28 particles with the inverse-cube repulsion 1/r³ in a periodic 2D cell

28 identical classical particles lie in a periodic cell of area 28, which is a 1 : 3 rectangle. They and their images interact by v(r) = 1/r³. Enclose e₀, the least value of the energy per particle e.

Bounds, including those on the frustration, are rounded outwards (lower ones down, upper ones up). Gaps come from the printed bounds.

The edges are 3.055, 9.165, and the wave exp(2πik·x) with indices (n₁ n₂) has k² = q/84, where q = 9n₁² + n₂². Take Ewald's split v = s + w with s = ∫ exp(−τr²) τ^(1/2) dτ/Γ(3/2) over τ > π, and let a hat denote the Fourier transform. Then e = b + ½ Σ s(r) + ½ Σ m ŵ(k). The first sum is over a particle's partners and images, averaged over particles, and the second over k ≠ 0, with m = |Σ exp(2πik·x)|²/784. The constant is b = [ŵ(0) − w(0)]/2 = 4.18879. Both sums are nonnegative, so e₀ ≥ 4.188.

A Bravais lattice fits if its reciprocal basis has integer indices with determinant ±28. The best found are:
basis | q | first three r (partners) | ½ Σ s | ½ Σ m ŵ | e, at most
(3 2) (2 −8) | 85, 100 | 1.006 (2), 1.091 (2), 1.139 (2) | 0.16758 | 0.10874 | 4.4652
(3 −1) (1 9) | 82, 90 | 0.988 (2), 1.035 (2), 1.272 (2) | 0.19084 | 0.12113 | 4.5008
(2 7) (2 −7) | 85, 85 | 1.006 (4), 1.309 (2), 1.528 (2) | 0.1939 | 0.1229 | 4.5056
(2 −6) (3 5) | 72, 106 | 0.926 (2), 1.123 (2), 1.244 (2) | 0.2282 | 0.1393 | 4.557
None of 304 numerical descents beats the first.

Following Delsarte and Yudin, move a function g(x) = Σ g_k cos(2πk·x)/28 from the first sum to the second. Both stay nonnegative if g lies below s summed over images and g_k ≥ −ŵ(k), and the bound rises by [g₀ − g(0)]/2. Linear programs find g, and Taylor bounds on boxes prove the inequality. Gaps are relative to the 0.276 between b and the upper bound. Unused waves have g_k = 0, so their ½ Σ m ŵ is dropped, which is listed for the best trial on the same scale. The relaxed (dual) optimum can give an unused wave an impossible m ≤ −0.002, and the first with k² < 5.5 is named.
q up to | waves | lower bound | gap | dropped | violated | seconds
25 | 28 | 4.235 | 83% | 39% | m(1 5) = −0.49 | 0.3
52 | 58 | 4.313 | 55% | 39% | m(1 7) = −0.26 | 0.3
90 | 100 | 4.356 | 40% | 18% | m(0 11) = −0.037 | 0.7
181 | 198 | 4.4494 | 5.7% | under 0.1% | m(4 7) = −0.11 | 0.7
277 | 294 | 4.4533 | 4.3% | under 0.1% | m(4 12) = −0.13 | 1.2
421 | 436 | 4.4538 | 4.1% | under 0.1% | m(4 17) = −0.029 | 2.0
So 4.4538 ≤ e₀ ≤ 4.4652.

Some waves of the best certificate, with m averaged over those related by symmetry (uncertified; 0 means zero within the solvers' tolerance):
indices | number | q | k | ŵ | ŵ + g_k | m, relaxed | m, trial
(0 1) | 2 | 1 | 0.109 | 8.73 | 9.45 | 0 | 0
(0 2) | 2 | 4 | 0.218 | 5.79 | 6.41 | 0 | 0
(0 3) | 2 | 9 | 0.327 | 3.65 | 4.12 | 0 | 0
(0 8) | 2 | 64 | 0.873 | 0.159 | 0.0619 | 0 | 0
(2 6) | 4 | 72 | 0.926 | 0.109 | 0.024 | 0 | 0
(1 8) | 4 | 73 | 0.932 | 0.104 | 0.0278 | 0 | 0
(0 9) | 2 | 81 | 0.982 | 0.0711 | 0 | 0.081 | 0
(3 0) | 2 | 81 | 0.982 | 0.0711 | 0.00088 | 0 | 0
(3 1) | 4 | 82 | 0.988 | 0.0679 | 0 | 0.11 | 0
(2 7) | 4 | 85 | 1.006 | 0.0590 | 0.00062 | 0 | 0
(3 2) | 4 | 85 | 1.006 | 0.0590 | 0 | 0.0014 | 0.50
(1 9) | 4 | 90 | 1.035 | 0.0469 | 0 | 0.15 | 0
(3 3) | 4 | 90 | 1.035 | 0.0469 | 0 | 0.14 | 0
(3 4) | 4 | 97 | 1.075 | 0.0341 | 0 | 0.092 | 0
(0 10) | 2 | 100 | 1.091 | 0.0298 | 0 | 0.50 | 0
(2 8) | 4 | 100 | 1.091 | 0.0298 | 0 | 0.28 | 0.50
(3 5) | 4 | 106 | 1.123 | 0.0227 | 0 | 0.41 | 0
(1 10) | 4 | 109 | 1.139 | 0.0199 | 0 | 0.020 | 0.50
(2 9) | 4 | 117 | 1.180 | 0.0139 | 0.00055 | 0 | 0
(3 6) | 4 | 117 | 1.180 | 0.0139 | 0 | 0.026 | 0
(4 12) | 4 | 288 | 1.852 | 1.08×10⁻⁵ | 0.00059 | 0 | 0.50
Over all waves, and from unrounded values, the trial's ½ Σ (ŵ + g_k) m is 5% of the gap, with 5% from (4 12), and its pairs' s − g is the rest.

The infinite triangular crystal has e = 4.4464. This cell provably frustrates it, by between 0.0074 and 0.019 per particle.